Weighted clusters for the spin-1/2 Heisenberg model on a bond-depleted simple cubic lattice, J = (1, 1)

Spins 1/2 sit on an infinite simple cubic lattice with 1/4 of its bonds removed. Its 3D cell has four sites (A1, A2, B1, B2), and B1(−1,1,0) is B1 shifted by (−1,1,0) cells. Each cell's nine bonds form two symmetry classes:
class 1, J₁ = 1: A1–B1, A1–B1(−1,1,0), A1–B2, A1–B2(0,−1,−1), A2–B1, A2–B1(0,1,1), A2–B2, A2–B2(1,−1,0) (making sheets)
class 2, J₂ = 1: A1–A2(−1,0,0) (making dimers)
H = Σ J Sᵢ·Sⱼ counts each bond once, with ħ = 1. Bound the ground-state energy per site, e.

Bounds are rounded outwards (lower ones down, upper ones up). Unless stated otherwise, gaps and percentages come from the printed numbers.

Let c₁, c₂ be the means of ⟨S·S⟩ over each class. Then e = 2c₁ + 0.25 c₂. Adding angular momenta shows 4c₁ ≥ −3/2 on a four-arm star (A1, B1, B2, B1(−1,1,0), B2(0,−1,−1)) and 4c₁ + c₂ ≥ −7/4 on a five-arm star (A1, B1, B2, A2(−1,0,0), B1(−1,1,0), B2(0,−1,−1)). Multiplying by 0.25 and 0.25 and summing gives e ≥ −0.8125.

Any state bounds e from above. These repeat a unit along the given cell vectors, perhaps with commuting or disjoint gates on top, so that interval arithmetic can evaluate them on the infinite lattice.
optimized unit | repeated by | e ≤
eight unentangled spins | (1,0,−1) (1,−1,0) (0,1,1) | −0.5625 + 10⁻⁶
eight spins with 18 commuting gates exp(−iθSᶻSᶻ), one a bond, in local axes | (1,0,−1) (1,−1,0) (0,1,1) | −0.6988
one 16-site cluster | (2,−2,0) (1,0,−1) (0,1,1) | −0.6583
one 16-site cluster joined by three 4-site and two 2-site gates | (2,−2,0) (1,0,−1) (0,1,1) | −0.7108

For Anderson's cluster bound, spread one cell's total couplings, 8 for c₁ and 1 for c₂, over the matching terms in a cluster, to make an operator W. Averaged over its symmetry copies, ⟨W⟩ = 4e in the ground state, so e ≥ λ/4 for its lowest eigenvalue λ. The weights can be tuned, and other terms added with weights that cancel over equivalent places, since neither changes that average. These are six of 50 clusters tried with tuned weights, each the best trade-off of bound and simplicity in its size range, except V, picked as a weaker contrast:
I, A1 with four of its five neighbours: A1, A2(−1,0,0), B1(−1,1,0), B2, B2(0,−1,−1)
II, A1 with its five neighbours: A1, A2(−1,0,0), B1, B2, B1(−1,1,0), B2(0,−1,−1)
III, a class-1 bond with its seven neighbours and two further sites: A1, B1, A2(−1,0,0), A1(1,−1,0), B1(−1,1,0), A2, A2(0,−1,−1), B2, B2(0,−1,−1), B2(1,−1,0), B2(1,−2,−1)
IV, B1 with its four neighbours and eight further sites: B1, A1, A1(1,−1,0), A2, A2(0,−1,−1), A2(−1,0,0), B2, B2(0,−1,−1), B2(1,−1,0), B2(1,−2,−1), A1(1,0,0), A1(1,−1,−1), B1(−1,1,0)
V, B1 with its four neighbours and eight further sites: B1, A1, A2, A1(1,−1,0), A2(0,−1,−1), B2, B2(1,−1,0), B2(0,−1,−1), B2(1,−2,−1), A1(1,0,0), A2(−1,0,0), A2(0,−1,0), A1(1,−1,−1)
VI, A1 with its five neighbours and ten further sites: A1, A2(−1,0,0), B1(−1,1,0), B2, B2(0,−1,−1), B1, B2(−1,0,0), A2(−1,1,0), A2(−1,0,−1), A2, A2(0,−1,−1), B2(0,−1,0), B1(−1,0,0), B1(−1,1,1), A1(0,1,1), A1(0,−1,−1)

The table has certified lower bounds on e, with the number of free weights in brackets. The gap is from a row's best bound to the best trial state's energy, relative to that energy's magnitude, 0.7108.
cluster | sites | bonds by class | equal weights | tuned weights | added pair terms | added four-site terms | gap | seconds
I | 5 | 3+1 | −0.8761 | −0.8761 (1) | −0.8761 (2) | −0.8761 (3) | 23% | <0.1
II | 6 | 4+1 | −0.7999 | none free | none free | none free | 13% | <0.1
III | 11 | 13+1 | −0.8455 | −0.7887 (7) | −0.7685 (20) | not run | 8.1% | 0.6
IV | 13 | 13+3 | −0.8151 | −0.7846 (8) | −0.7574 (31) | not run | 6.6% | 5
V | 13 | 12+4 | −0.8286 | −0.8006 (1) | −0.7867 (3) | −0.7859 (11) | 11% | 1
VI | 16 | 18+1 | −0.8095 | −0.7696 (6) | −0.7520 (24) | not run | 5.8% | 28
On VI, tuned weights close 40% of the gap from −0.8095 and added pair terms 18%. The 11 sites of III beat the 13 of V by 0.0174.

Number the sites of VI from 1 to 16. Each row's terms share its weight evenly.
for | terms | equal weight | mean in a ground state of that W | tuned weight
c₁ | 1–3, 1–6 | 8/9 | −0.278 | 2
c₁ | 1–4, 1–5 | 8/9 | −0.261 | 2.5
c₁ | 2–7, 2–12 | 8/9 | −0.325 | 0.7
c₁ | 2–13, 2–14 | 8/9 | −0.325 | 0.7
c₁ | 3–8, 3–9, 6–10, 6–11 | 16/9 | −0.437 | 0.5
c₁ | 4–8, 4–10, 5–9, 5–11 | 16/9 | −0.352 | 1
c₁ | 4–15, 5–16 | 8/9 | −0.436 | 0.6
c₂ | 1–2 | 1 | −0.392 | 1
Equal weights let c₁ be −0.437 on 3–8 but −0.261 on the equivalent 1–4. Tuning gives these two terms the weights 0.13 and 1.3, and both means become −0.352 in a mixture of the tuned W's lowest states. For total Sᶻ = 1, 2, 3, 4, 5, W's lowest levels are −3.0791, −3.0791, −3.0791, −2.7981, −2.3919, and no other sector goes below the least of them. With these rounded weights, interval Cholesky factorization proves W ≥ −3.0791, so e ≥ −0.7698. The table's −0.7696 comes from a separate certificate, with the weights tuned to seven decimals.

That optimum still tells apart operators that the lattice makes equivalent. Added terms equalize the sets (a), (b) and (c) in turn, each the best of up to four tried, using nine of the 18 further free weights.
set | added terms | mean just before its turn | weight
(a) | S·S on 3–6 | 0.237 | 0.41
(a) | S·S on 4–5 | 0.209 | −0.76
(a) | S·S on 7–12 | 0.250 | 0.22
(a) | S·S on 13–14 | 0.250 | 0.13
(b) | S·S on 1–7, 1–12 | 0.187 | 0.04
(b) | S·S on 1–13, 1–14 | 0.187 | −0.31
(b) | S·S on 2–3, 2–6 | 0.202 | 0.35
(b) | S·S on 2–4, 2–5 | 0.177 | −0.46
(b) | S·S on 13–16, 14–15 | 0.221 | 0.38
(c) | S·S on 1–15, 1–16 | 0.210 | −0.45
(c) | S·S on 8–9, 10–11 | 0.240 | 0.25
(c) | S·S on 8–10, 9–11 | 0.241 | 0.2
The eight earlier weights are now 1.69, 2.21, 0.9, 0.85, 0.14, 1.55, 0.66, 1. With this rounding, W ≥ −3.0331, so e ≥ −0.7583, a gain of 0.0115. With unrounded weights, the three steps bring 48%, 31% and 21% of the gain. The table's −0.7520 comes from a separate certificate, with all 24 free weights tuned to seven decimals.

The best lower bound is the table's entry for VI with added pair terms, whose certificate isn't printed. So −0.7520 ≤ e ≤ −0.7108, which is 0.1483 to 0.1895 below the unentangled state's −0.5625. Quantum Monte Carlo on 864 sites at temperature 1/40 gives an uncertified −0.7193 ± 0.0001, 79% of the way from the lower bound to the upper.
uncertified mean | optimum of cluster VI | best trial state | difference × coefficient in e
c₁ | −0.3409 | −0.3237 | 0.0344
c₂ | −0.2801 | −0.2535 | 0.0067
The last column adds up to 0.0411, which differs from cluster VI's gap of 0.0412 owing to rounding.

Retuning cluster IV, without added terms, at other values of J₂ gives these bounds, beside its uncertified means:
J₂ | e ≥ | c₁ | c₂
0.25 | −0.7414 | −0.37 | −0.17
0.5 | −0.7535 | −0.36 | −0.21
0.75 | −0.7681 | −0.36 | −0.25
1.25 | −0.8029 | −0.35 | −0.31
1.5 | −0.8227 | −0.35 | −0.33
2 | −0.8667 | −0.34 | −0.37
Used as a trial state at another J₂, the original ground state has energy e + (0.25 c₂)(J₂ − 1), which can't be below that row's bound. Since e ≤ −0.7108, J₂ = 2 gives c₂ ≥ (−0.8667 + 0.7108)/0.25 ≥ −0.624 and J₂ = 0.25 gives c₂ ≤ (−0.7414 + 0.7108)/(−0.1875) ≤ 0.164.